Handy–Bessis bounds for the well exp(3x) − 4 exp(2x) + exp(x) + 2 exp(−x)

A particle on the whole line has H = ½p² + V, with V = exp(3x) − 4 exp(2x) + exp(x) + 2 exp(−x) and ħ = m = 1. Bound the lowest level, E₀.

Bounds, including derived ones, are rounded outwards (lower ones down, upper ones up). Widths and widening factors come from the printed numbers.

In z = eˣ the potential is z³ − 4z² + z + 2z⁻¹, and a prime is d/dx = z d/dz. The lowest state has no node, so μₜ = ∫zᵗψ dx are the moments of a positive measure. For a test function h, (H − E)h = R with
  R = −0.5h″ + (z³ − 4z² + z + 2z⁻¹ − E)h.
At E = E₀, ∫Rψ dx = 0. Taking h = zᵗ for any integer t gives
  μₜ₊₃ − 4μₜ₊₂ + μₜ₊₁ − [0.5t² + E]μₜ + 2μₜ₋₁ = 0
With μ₀ = 1, in terms of E, μ₁, μ₋₁ and μ₂,
  μ₃ = E − μ₁ − 2μ₋₁ + 4μ₂
  μ₋₂ = −0.5 + 2μ₁ + 0.25μ₋₁ + 0.5Eμ₋₁ − 0.5μ₂
  μ₄ = −2 + 4E − 3.5μ₁ + Eμ₁ − 8μ₋₁ + 15μ₂
  μ₋₃ = 1.5 − 0.25E + 1.5μ₁ + Eμ₁ − 0.25μ₋₁ + 0.625Eμ₋₁ + 0.25E²μ₋₁ − 0.5μ₂ − 0.25Eμ₂

Their Hankel matrix must be positive, also when weighted by z. Where that fails, some h has R > 0, which the integral above forbids at E₀. At E = −5,
  h = 10z² − 120z + 454 − 500z⁻¹ + 200z⁻² + z⁻⁴
  h″ = 40z² − 120z − 500z⁻¹ + 800z⁻² + 16z⁻⁴
  R = 10z⁵ − 160z⁴ + 944z³ − 2406z² + 2134z + 730 − 1141z⁻¹ − 404z⁻² + 401z⁻³ − 3z⁻⁴ + 2z⁻⁵
R is positive for z > 0, with minimum 6.2 at z ≈ 2.63. As h > 0 too, the local energy E + R/h exceeds E, and E₀ > −5 (Barta).
At E = 3,
  h = 100z³ − 1800z² + 12000z − 31300 + 22600z⁻¹ − 6600z⁻² + 900z⁻³ − 50z⁻⁴ + z⁻⁵
  h″ = 900z³ − 7200z² + 12000z + 22600z⁻¹ − 26400z⁻² + 8100z⁻³ − 800z⁻⁴ + 25z⁻⁵
  R = 100z⁶ − 2200z⁵ + 19300z⁴ − 81850z³ + 169000z² − 173900z + 167800 − 151950z⁻¹ + 79301z⁻² − 20004z⁻³ + 2351z⁻⁴ − 115.5z⁻⁵ + 2z⁻⁶
R is positive for z > 0, with minimum 58 at z ≈ 0.613. Here h changes sign at z ≈ 0.457 and 4.43. Kept only where h < 0, so that hR < 0, the test function is a trial state of energy below E, so E₀ < 3.
The table has the best bounds found as more moments are used, each with an exactly checked h. Diagonalization guides the search for E. The interval's width is relative to the first excitation energy, E₁ − E₀ ≈ 4.76.

moments | matrix size | E₀ | width | seconds
z⁻² to z² | 3 | ≥ −6.7 | — | 0.03
z⁻³ to z³ | 4 | ≥ −6.0 | — | 0.04
z⁻⁴ to z⁴ | 5 | ≥ −5.9 | — | 0.04
z⁻⁵ to z⁵ | 6 | [−4.3, 20.8] | 5.3 | 0.09
z⁻⁶ to z⁶ | 7 | [−3.9, 1.5] | 1.1 | 0.07
z⁻⁷ to z⁷ | 8 | [−3.9, −2.1] | 0.38 | 0.07
z⁻⁸ to z⁸ | 9 | [−3.18, −2.1] | 0.23 | 0.08
z⁻¹⁰ to z¹⁰ | 11 | [−3.082, −2.76] | 0.068 | 0.1
z⁻¹² to z¹² | 13 | [−2.884, −2.797] | 0.018 | 0.2
z⁻¹⁴ to z¹⁴ | 15 | [−2.8493, −2.833] | 0.0034 | 0.2
z⁻¹⁶ to z¹⁶ | 17 | [−2.8487, −2.8433] | 0.0011 | 0.3

With moments from z⁻¹⁰ to z¹⁰: leaving out the matrix weighted by z widens the interval to [−3.095, −2.76], by a factor of 1.04.

Let E* be the lowest level for V = exp(3x) − 4 exp(2x) + 0.5 exp(x) + 2 exp(−x). With test functions h,
  R = −0.5h″ + (z³ − 4z² + 0.5z + 2z⁻¹ − E)h
  μₜ₊₃ − 4μₜ₊₂ + 0.5μₜ₊₁ − [0.5t² + E]μₜ + 2μₜ₋₁ = 0
  μ₃ = E − 0.5μ₁ − 2μ₋₁ + 4μ₂
  μ₋₂ = −0.25 + 2μ₁ + 0.25μ₋₁ + 0.5Eμ₋₁ − 0.5μ₂
  μ₄ = −2 + 4E − 1.5μ₁ + Eμ₁ − 8μ₋₁ + 15.5μ₂
At E = −6,
  h = 5z² − 60z + 228.5 − 280z⁻¹ + 130z⁻² + z⁻⁴
  h″ = 20z² − 60z − 280z⁻¹ + 520z⁻² + 16z⁻⁴
  R = 5z⁵ − 80z⁴ + 471z³ − 1204z² + 1044.25z + 591 − 1017z⁻¹ − 44z⁻² + 260.5z⁻³ − 2z⁻⁴ + 2z⁻⁵
R is positive for z > 0, with minimum 0.40 at z ≈ 2.67. Also h > 0, so E* > −6.
Moments from z⁻¹⁶ to z¹⁶ put E* in [−3.9769, −3.9706], and E* − E₀ in [−1.1336, −1.1219].